A band-filling lower bound for the Kondo lattice model on the square lattice at n = 1

Spin-½ electrons move on an infinite two-dimensional lattice. Each site i also has a localized spin ½, labelled i′. The bond vectors, in the lattice basis, are (1,0), (0,1). Each site has four bonds.

  H = −Σ_bonds t T_ij + Σ_sites J_K S_i·S_i′,

with T_ij = Σ_σ (c†_iσ c_jσ + h.c.), n_i = n_i↑ + n_i↓ and S_i the spin at i. Here t = 1 and J_K = 6. There is n = 1 electron per site, and e is the ground-state energy per site. How well does Pauli's principle for composite fermions bound e?

Bounds are rounded outwards (lower ones down, upper ones up). Gaps and percentages come from the printed numbers.

All sites are equivalent, so a ground state averaged over lattice symmetries and spin rotations has ⟨n_iσ⟩ = 1/2. Let F_i = (S_i′·σ)c_i, with σ the Pauli matrices, and y = S_i·S_i′. Summed over spin, c†F = 2y and F†F = (3/4)n_i − 2y. The mean anticommutators are 1 for c and 3/4 − 2⟨y⟩ for F, with no cross term, and ⟨y⟩ ≥ −3/4 makes the latter at most 9/4. For any μ and λ, H − (μ − 3λ/4)N is a quadratic form in (c, F), and each level ε of the hopping matrix gives it the block [[ε − μ, 1.5 + λ/2], [1.5 + λ/2, λ]]. Since 0 ≤ A†A ≤ {A, A†} for any sum A of these operators, the matching block of occupations lies between 0 and diag(1, 9/4). Its least energy f is the sum of the negative eigenvalues of that diagonal matrix times the form's block. They solve E² − τE + D = 0, with τ the product's trace and D its determinant. With both spins,
  e ≥ μ − 0.75λ + 2 avg f(ε),
where avg is the mean over the levels.

The band is ε = −2 cos k₁ − 2 cos k₂. Let w sum the products of t over the walks of j steps from the origin to each site. By j:
    1: 1 on (−1,0), (0,−1), (0,1), (1,0). Σw² = 4.
    2: 4 on (0,0); 2 on (−1,−1), (−1,1), (1,−1), (1,1); 1 on (−2,0), (0,−2), (0,2), (2,0). Σw² = 36.
    3: 9 on (−1,0), (0,−1), (0,1), (1,0); 3 on (−2,−1), (−2,1), (−1,−2), (−1,2), (1,−2), (1,2), (2,−1), (2,1); 1 on (−3,0), (0,−3), (0,3), (3,0). Σw² = 400.
    4: 36 on (0,0); 24 on 4 sites; 16 on 4 sites; 6 on 4 sites; 4 on 8 sites; 1 on 4 sites. Σw² = 4900.
    5: 100 on 4 sites; 50 on 8 sites; 25 on 4 sites; 10 on 8 sites; 5 on 8 sites; 1 on 4 sites. Σw² = 63504.
    6: 400 on (0,0); 300 on 4 sites; 225 on 4 sites; 120 on 4 sites; 90 on 8 sites; 36 on 4 sites; 20 on 4 sites; 15 on 8 sites; 6 on 8 sites; 1 on 4 sites. Σw² = 853776.
The moment M_j = avg ε^j is (−1)^j w at the start, and M_2j = Σw². So M_2 = 4, M_4 = 36, M_6 = 400 and M_8 = 4900, and odd ones vanish.

A site's |t| add up to 4, so x = ε/4 lies in [−1, 1], and any polynomial p(x) ≤ f there gives a bound. It suffices that p ≤ 0, p ≤ τ and p² − τp + D ≥ 0, which exact root isolation confirms. The mean of x^j is M_j/4^j, shown rounded where it is long.
  μ = −1.4, λ = 0.6: τ = ε + 2.75, D = 1.35ε − 5.4, p = −0.695x² + 1.983x − 1.331, and −1.85 + 2(−1.331 − 0.695 × 0.25) gives e ≥ −4.8595.
  μ = −1.3, λ = 0.6: τ = ε + 2.65, D = 1.35ε − 5.535, p = 0.075x⁴ − 0.003x³ − 0.735x² + 2.018x − 1.376, and −1.75 + 2(−1.376 − 0.735 × 0.25 + 0.075 × 0.14063) gives e ≥ −4.8485.
For the last, with each entry rounded from its exact value:
ε | τ | D | roots | f | p
−4 | −1.350 | −10.935 | −4.050, 2.700 | −4.050 | −4.051
−3 | −0.350 | −9.585 | −3.276, 2.926 | −3.276 | −3.278
−2 | 0.650 | −8.235 | −2.563, 3.213 | −2.563 | −2.564
−1 | 1.650 | −6.885 | −1.926, 3.576 | −1.926 | −1.926
0 | 2.650 | −5.535 | −1.375, 4.025 | −1.375 | −1.376
1 | 3.650 | −4.185 | −0.916, 4.566 | −0.916 | −0.917
2 | 4.650 | −2.835 | −0.546, 5.196 | −0.546 | −0.546
3 | 5.650 | −1.485 | −0.252, 5.902 | −0.252 | −0.253
4 | 6.650 | −0.135 | −0.020, 6.670 | −0.020 | −0.021

Upper bounds come from trial states. Uncorrelated sites, filled at random so as to minimize just the on-site terms, have energy −4.5. A Fermi sea among frozen local spins (hardly any net spin) gives e ≤ −2.3571. Separate strips holding 4/5 of the bonds, in matrix-product states of bond dimension 120, give e ≤ −4.6781. A gap is the distance from a lower bound to −4.6781, relative to the energy −4.5 + 4.6781 = 0.1781 gained over the uncorrelated sites.

Higher degrees use longer walks:
highest degree allowed | μ | λ | lower bound | gap | seconds
2 | −1.4 | 0.6 | −4.8595 | 102% | 0.2
4 | −1.3 | 0.6 | −4.8485 | 96% | 0.2
6 | −1.3 | 0.6 | −4.8481 | 95% | 0.2
8 | −1.32 | 0.61 | −4.8456 | 94% | 0.3
12 | −1.4 | 0.65 | −4.8442 | 93% | 0.3
16 | −1.39 | 0.65 | −4.8440 | 93% | 0.5
24 | −1.39 | 0.65 | −4.8438 | 93% | 0.8

Bounding the two parts of H separately gives −1.6374 for the free band (at degree 24) and −4.5 for the on-site term, or −6.1374 together, a gap of 819%. The table's last row closes 89% of that. With λ = 0, which leaves out the identity for F†F, degree 24 gives −4.9051 in place of −4.8438.

Anderson's bound instead spreads one cell of H over equivalent terms of an operator h on the sites 00 01 02 11, numbered from 1, and takes its lowest level over all particle numbers. Sites are named by position, so 10 is the site at (1,0). The best weights round to
  h = −2(T_12 + T_23 + T_24)/3 + 0.09(S_1·S_1′ + S_3·S_3′ + S_4·S_4′)/3 + 5.91 S_2·S_2′.
With 0, 1, 2, … electrons the lowest levels are about 0.00, −4.72, −4.771, −4.792, −4.813, −4.792, −4.771, −4.72, 0.00. The proved minimum gives e ≥ −4.8132.
Below, n varies, and new upper bounds are from mean-field states or uncorrelated sites.
n | separate parts | degree 24 | cluster | upper bound
1/4 | −1.9455 | −1.6837 | −1.8524 | −1.1250
1/2 | −3.5707 | −2.9774 | −3.1645 | −2.2500
3/4 | −4.9449 | −4.0412 | −4.2338 | −3.3750
1 | −6.1374 | −4.8438 | −4.8132 | −4.6781
The cluster beats the degree-24 bound at n = 1.

Result: −4.8132 ≤ e ≤ −4.6781, a gap of 76%. The lower bound comes from the cluster, as worked above.